Where Temple's bound loses for ¹Σg⁺, ³Σu⁺ and ¹Σu⁺ in Li₂H⁵⁺ (line, R = 0.6 bohr)

Two electrons move in the continuum around fixed nuclei: Li(1), H and Li(2) lie on a line in that order, with spacing R, where R = 0.6. In atomic units Ĥ = h₁ + h₂ + 1/r₁₂, with h = −∇²/2 − 3/r_Li(1) − 1/r_H − 3/r_Li(2). Energies omit the nuclear repulsion, 2·3/0.6 + 9/1.2 = 17.5. The point group is D∞h, of whose rotations about the z axis only multiples of 45° are used to sort the states. In each of the sectors ¹Σg⁺ (totally symmetric), ³Σu⁺ (transforming like z) and ¹Σu⁺, the levels are E₀ ≤ E₁ ≤ …, with each multiplet counted once. How is a trial function's residual spread over kinetic energy, and what does weighting it gain?

Bounds are rounded outwards (lower ones and ρ down, upper ones up), and gaps and percentages come from the printed numbers. Gaps, w and w·m are rounded up, and shares of ‖r‖² down.

Certified lower bounds on the levels of h include −9.471 (1σg), −7.773 (1σu), −3.755 (2σg) and −2.885 (2σu). Their sums bound the levels of Ĥ, as the repulsion is positive. Bazley's projection, 1/r₁₂ ≥ (Q r₁₂ Q)⁻¹ with Q spanned by the pairs of 36 orbitals, restores part of it:

sector | some low configurations without repulsion | Bazley's E₀ ≥ | Bazley's E₁ ≥
¹Σg⁺ | (1σg)² −18.942, (1σu)² −15.546, 1σg 2σg −13.226 | −17.559 | −14.221
³Σu⁺ | 1σg 1σu −17.244, 1σg 2σu −12.356, 1σu 2σg −11.528 | −16.334 | −11.765
¹Σu⁺ | 1σg 1σu −17.244, 1σg 2σu −12.356, 1σu 2σg −11.528 | −15.526 | −11.732

For a normalized ψ of K symmetrized correlated Gaussians, λ = ⟨Ĥ⟩ is an upper bound and r = (Ĥ − λ)ψ is the residual. If λ < ρ ≤ E₁, then (Ĥ − E₀)(Ĥ − ρ) ≥ 0, which gives Temple's E₀ ≥ λ − ‖r‖²/(ρ − λ). Even with half its kinetic energy, h is certified to stay above −14.2. So with T the electrons' kinetic energy and any s > 0, Ĥ + c ≥ (T + s)/2 for c = 28.4 + s/2. Dividing the product by Ĥ + c discounts the residual's short wavelengths, and gives the weighted bound E₀ ≥ λ − μ(ρ + c)/(ρ − λ) for a certified μ ≥ 2⟨r|(T + s)⁻¹|r⟩. Both norms are rounded up far enough to cover the rounding of λ.

Both norms come from m(t) = ⟨r|exp(−tT)|r⟩, in which kinetic energies above about 1/t are damped: ‖r‖² = m(0), and μ must be at least 2∫exp(−st)m(t)dt over t > 0. That integrand is convex, so trapezoids overestimate it, and any μ ≥ Σ w·m will do. The weight w is exp(−st) times the lengths of the intervals beside t, with 2/s for the unbounded one. Each sector's first table has m for several bases, and that sum for the largest, all rounded up. Its second compares some smaller bases' gaps with their error, estimated by the height δ of their λ above the best one.

¹Σg⁺ has ρ = −14.221, s = 5 and c = 30.9:

t | m, K = 16 | m, K = 64 | m, K = 256 | w | w·m
0 | 11.4 | 1.49 | 0.310 | 2.00×10⁻⁷ | 6.20×10⁻⁸
2×10⁻⁷ | not computed | not computed | 0.0313 | 1.00×10⁻⁶ | 3.13×10⁻⁸
1×10⁻⁶ | not computed | not computed | 0.00523 | 4.80×10⁻⁶ | 2.52×10⁻⁸
5×10⁻⁶ | not computed | 0.249 | 0.00167 | 1.90×10⁻⁵ | 3.18×10⁻⁸
2×10⁻⁵ | not computed | 0.112 | 0.000656 | 9.50×10⁻⁵ | 6.24×10⁻⁸
0.0001 | 3.52 | 0.0360 | 0.000240 | 0.000480 | 1.16×10⁻⁷
0.0005 | 1.15 | 0.00985 | 8.51×10⁻⁵ | 0.00190 | 1.62×10⁻⁷
0.002 | 0.370 | 0.00312 | 2.94×10⁻⁵ | 0.00941 | 2.77×10⁻⁷
0.01 | 0.0899 | 0.000683 | 5.62×10⁻⁶ | 0.0457 | 2.57×10⁻⁷
0.05 | 0.0137 | 6.88×10⁻⁵ | 5.41×10⁻⁷ | 0.148 | 8.01×10⁻⁸
0.2 | 0.00150 | 9.11×10⁻⁶ | 5.94×10⁻⁸ | 0.203 | 1.21×10⁻⁸

The sum is at most 1.12×10⁻⁶. With μ = 1.12×10⁻⁶ and λ = −17.49516239 the gap is 1.12×10⁻⁶·16.679/3.27416239 ≤ 0.00000571, against Temple's 0.310/3.27416239 ≤ 0.0947. So E₀ ∈ [−17.49516810, −17.49516239].

K | λ | δ | ‖r‖² | μ | Temple gap/δ | weighted gap/δ
4 | −17.342 | 0.153 | 33.6 | 0.311 | 70 | 11
8 | −17.464 | 0.0312 | 17.2 | 0.0727 | 170 | 12
16 | −17.4892 | 0.00596 | 11.4 | 0.0150 | 585 | 13
32 | −17.49453 | 0.000632 | 4.48 | 0.00168 | 2165 | 14
64 | −17.495115 | 4.74×10⁻⁵ | 1.49 | 0.000132 | 9601 | 14

³Σu⁺ has ρ = −11.765, s = 5 and c = 30.9:

t | m, K = 16 | m, K = 64 | m, K = 256 | w | w·m
0 | 8.71 | 1.46 | 0.346 | 2.00×10⁻⁷ | 6.92×10⁻⁸
2×10⁻⁷ | not computed | not computed | 0.0230 | 1.00×10⁻⁶ | 2.30×10⁻⁸
1×10⁻⁶ | not computed | not computed | 0.00365 | 4.80×10⁻⁶ | 1.76×10⁻⁸
5×10⁻⁶ | not computed | 0.112 | 0.000963 | 1.90×10⁻⁵ | 1.83×10⁻⁸
2×10⁻⁵ | not computed | 0.0437 | 0.000393 | 9.50×10⁻⁵ | 3.74×10⁻⁸
0.0001 | 1.33 | 0.0127 | 0.000153 | 0.000480 | 7.35×10⁻⁸
0.0005 | 0.533 | 0.00417 | 5.95×10⁻⁵ | 0.00190 | 1.14×10⁻⁷
0.002 | 0.202 | 0.00141 | 2.30×10⁻⁵ | 0.00941 | 2.17×10⁻⁷
0.01 | 0.0445 | 0.000298 | 5.20×10⁻⁶ | 0.0457 | 2.38×10⁻⁷
0.05 | 0.00541 | 2.98×10⁻⁵ | 6.33×10⁻⁷ | 0.148 | 9.37×10⁻⁸
0.2 | 0.000640 | 3.02×10⁻⁶ | 5.97×10⁻⁸ | 0.203 | 1.22×10⁻⁸

The sum is at most 9.14×10⁻⁷. With μ = 9.14×10⁻⁷ and λ = −16.32202234 the gap is 9.14×10⁻⁷·19.135/4.55702234 ≤ 0.00000384, against Temple's 0.346/4.55702234 ≤ 0.0760. So E₀ ∈ [−16.32202618, −16.32202234].

K | λ | δ | ‖r‖² | μ | Temple gap/δ | weighted gap/δ
4 | −16.246 | 0.0760 | 31.6 | 0.157 | 93 | 8.8
8 | −16.303 | 0.0190 | 20.5 | 0.0429 | 238 | 9.5
16 | −16.3191 | 0.00292 | 8.71 | 0.00740 | 655 | 11
32 | −16.32172 | 0.000302 | 3.86 | 0.000796 | 2805 | 11
64 | −16.322001 | 2.13×10⁻⁵ | 1.46 | 5.97×10⁻⁵ | 15042 | 12

¹Σu⁺ has ρ = −11.732, s = 5 and c = 30.9:

t | m, K = 16 | m, K = 64 | m, K = 256 | w | w·m
0 | 9.64 | 1.63 | 0.318 | 2.00×10⁻⁷ | 6.36×10⁻⁸
2×10⁻⁷ | not computed | not computed | 0.0309 | 1.00×10⁻⁶ | 3.09×10⁻⁸
1×10⁻⁶ | not computed | not computed | 0.00663 | 4.80×10⁻⁶ | 3.19×10⁻⁸
5×10⁻⁶ | not computed | 0.278 | 0.00202 | 1.90×10⁻⁵ | 3.84×10⁻⁸
2×10⁻⁵ | not computed | 0.142 | 0.000865 | 9.50×10⁻⁵ | 8.22×10⁻⁸
0.0001 | 2.29 | 0.0418 | 0.000323 | 0.000480 | 1.56×10⁻⁷
0.0005 | 0.966 | 0.0104 | 0.000112 | 0.00190 | 2.13×10⁻⁷
0.002 | 0.406 | 0.00308 | 3.70×10⁻⁵ | 0.00941 | 3.49×10⁻⁷
0.01 | 0.0803 | 0.000632 | 6.83×10⁻⁶ | 0.0457 | 3.13×10⁻⁷
0.05 | 0.0108 | 7.53×10⁻⁵ | 5.60×10⁻⁷ | 0.148 | 8.29×10⁻⁸
0.2 | 0.00102 | 6.98×10⁻⁶ | 5.41×10⁻⁸ | 0.203 | 1.10×10⁻⁸

The sum is at most 1.38×10⁻⁶. With μ = 1.38×10⁻⁶ and λ = −15.36511919 the gap is 1.38×10⁻⁶·19.168/3.63311919 ≤ 0.00000729, against Temple's 0.318/3.63311919 ≤ 0.0876. So E₀ ∈ [−15.36512648, −15.36511919].

K | λ | δ | ‖r‖² | μ | Temple gap/δ | weighted gap/δ
4 | −15.278 | 0.0871 | 29.0 | 0.170 | 94 | 11
8 | −15.331 | 0.0341 | 19.2 | 0.0693 | 156 | 11
16 | −15.3597 | 0.00542 | 9.64 | 0.0133 | 490 | 13
32 | −15.36448 | 0.000639 | 4.62 | 0.00165 | 1990 | 14
64 | −15.365069 | 5.02×10⁻⁵ | 1.63 | 0.000138 | 8937 | 15

At most 2.72 m(t) of ‖r‖² can lie at kinetic energies T < 1/t, so the rest lies higher. That share is shown for the largest basis, using a lower bound on its ‖r‖². The table also gives the factors by which the error and the two norms fall as K grows, and the enclosure's width relative to the ionization energy (the ion's ground energy, from a separate trial function, less this level's upper bound: −9.471 + 17.495 = 8.024 for ¹Σg⁺, −9.471 + 16.322 = 6.851 for ³Σu⁺, −9.471 + 15.365 = 5.894 for ¹Σu⁺).

sector | share of ‖r‖² | K | δ falls by | μ by | ‖r‖² by | width | seconds for the largest basis
¹Σg⁺ | 1 − 2.72·0.0313/0.308 ≥ 72% at T > 5000000 | 16 → 64 | 126 | 114 | 7.7 | 0.000071% | 33
³Σu⁺ | 1 − 2.72·0.0230/0.344 ≥ 81% at T > 5000000 | 16 → 64 | 137 | 124 | 6.0 | 0.000056% | 32
¹Σu⁺ | 1 − 2.72·0.0309/0.316 ≥ 73% at T > 5000000 | 16 → 64 | 108 | 96 | 5.9 | 0.00012% | 35